How a Zeeman field on C5 polarizes the rest of [3]dendralene

[3]Dendralene, C₆H₈, is the planar all-trans zigzag CH₂–CH–C(CH₂)–CH–CH₂, numbered 1 to 5 in that order, with C6 on C3. Its chain bonds lie in the yz plane at ±30° to +y, with the even atoms towards +z, and all its angles are 120°. Its bonds, and their symmetric copies, are C1–C2 = 1.35, C2–C3 = 1.50, C3–C6 = 1.36 and C–H = 1.09 Å. Ĥ is the Coulomb Hamiltonian of 6 π electrons (38 more are frozen) in 6 orbitals: π₁² π₂² π₃² of Hartree–Fock (RHF) in cc-pVDZ, and the 3 virtual π combinations closest to the STO-3G space. Its rounded integrals define a finite-basis problem, not the continuum one. Energies are in Eh, with totals counted from E(RHF) = −231.798 Eh. The Fock levels are π₁ −0.464 (33% on C3), π₂ −0.372, π₃ −0.296 (36% on C6), π₄ 0.195 (34% on C6), π₅ 0.284 and π₆ 0.417 (35% on C3). Percentages are uncertified weights of orbitals on atoms and, below, of vectors in excitations i → a of the RHF determinant (only the largest are listed).

ψ is the lowest of 95 ¹A₁ states (in C₂v), with energy E₀. Let O_b be the π spin S_z on atom b, in Löwdin-orthogonalized projections of the valence STO-3G functions. Adding −εO_a to Ĥ, where a is C5, changes ⟨O_b⟩ by εR_b to first order. Bound R_b, first when b is C2. Bounds are rounded outwards. Widths are taken from the printed bounds; other table entries, intermediate steps and diagnostics use unrounded values.

As an exception, the self-response's ratio to the uncoupled one comes from the printed numbers. Its range is rounded outwards.

R_b = 2⟨f|K⁻¹|g⟩, where K = Ĥ − E₀, and f and g are O_aψ and O_bψ, both triplets. An untimed diagonalization, then verified, supplies ψ and the gap in K ⪰ Δ for each symmetry in which f has a part:
symmetry | states | lowest state | Δ | f consists of | ‖f‖ | ‖g‖ | ⟨f, g⟩
³A₁ | 93 | 74% π₃ → π₄ | 0.156 | 46% π₂ → π₅ and 22% π₃ → π₄ | 0.2945 | 0.2896 | −0.081
³B₂ | 96 | 39% π₂ → π₄ | 0.201 | 31% π₂ → π₄ and 30% π₃ → π₅ | 0.2914 | 0.2882 | 0.0796

For any x and y, with residuals r = f − Kx and s = g − Ky, J = ⟨f, y⟩ + ⟨x, s⟩ is off by ⟨r|K⁻¹|s⟩. As ‖2K⁻¹ − 1/Δ‖ ≤ 1/Δ, R_b lies in 2J + (⟨r, s⟩ ± ‖r‖‖s‖)/Δ, summed over symmetries (Barnsley–Robinson). With x = y = 0 this is (−0.08098 ± 0.2945×0.2896)/0.156 + (0.07964 ± 0.2914×0.2882)/0.201 ≈ [−1.09, 0.85]. Taking x = f/ω, with f's mean excitation energy ω = 0.205 and 0.210, and y likewise, gives −0.0246 + (−0.008309 ± 0.08194×0.1383)/0.156 + (0.007781 ± 0.06811×0.1292)/0.201 ≈ [−0.16, 0.08]. Later rows make J stationary in larger spaces: the span of O_cψ over all atoms c, or excitations of the determinant. Widths are relative to the uncertified R_b = −0.0424.
x and y | dimension | ms | 2J | centre shift | ± | R_b | relative width | R_a
x = y = 0 | 0 | 0.5 | 0 | −0.123 | 0.965 | [−1.09, 0.85] | 4580% | [0.00, 1.96]
x ∝ f, y ∝ g | 2 | 0.5 | −0.025 | −0.015 | 0.116 | [−0.16, 0.08] | 566% | [1.65, 1.79]
span of all O_cψ | 5 | 0.7 | −0.0423 | −0.0013 | 0.0146 | [−0.059, −0.028] | 73% | [1.714, 1.748]
singles | 9 | 0.8 | −0.022 | −0.15 | 0.938 | [−1.11, 0.77] | 4430% | [1.24, 3.27]
up to doubles | 54 | 0.6 | −0.019 | −0.148 | 0.926 | [−1.10, 0.76] | 4390% | [1.27, 3.28]
up to triples | 135 | 0.6 | −0.042 | −0.012 | 0.078 | [−0.14, 0.03] | 401% | [1.70, 1.88]
up to quadruples | 180 | 0.7 | −0.041 | −0.013 | 0.066 | [−0.12, 0.02] | 330% | [1.70, 1.85]

The 5 vectors made from the correlated ψ give an interval 60 times narrower than the 54 excitations of the determinant.

For all atoms, beside the uncertified sum over uncoupled RHF orbitals:
b | bonds from C5 | ⟨f, g⟩ | uncoupled | x ∝ f, y ∝ g | span of all O_cψ | first of all the trial spaces to fix the sign
C5 | 0 | 0.1717 | 0.401 | [1.65, 1.79] | [1.714, 1.748] | x ∝ f, y ∝ g
C4 | 1 | −0.1606 | −0.352 | [−1.67, −1.43] | [−1.566, −1.536] | x ∝ f, y ∝ g
C3 | 2 | 0.0088 | 0.007 | [0.11, 0.36] | [0.238, 0.275] | x ∝ f, y ∝ g
C2 | 3 | −0.0013 | −0.001 | [−0.16, 0.08] | [−0.059, −0.028] | span of all O_cψ
C6 | 3 | −0.0204 | −0.056 | [−0.54, −0.36] | [−0.486, −0.437] | x ∝ f, y ∝ g
C1 | 4 | 0.0018 | 0.001 | [−0.02, 0.13] | [0.052, 0.086] | span of all O_cψ

The signs provably alternate with the number of bonds. By the best bounds on R_a, the self-response is 4.27 to 4.36 times the uncoupled one.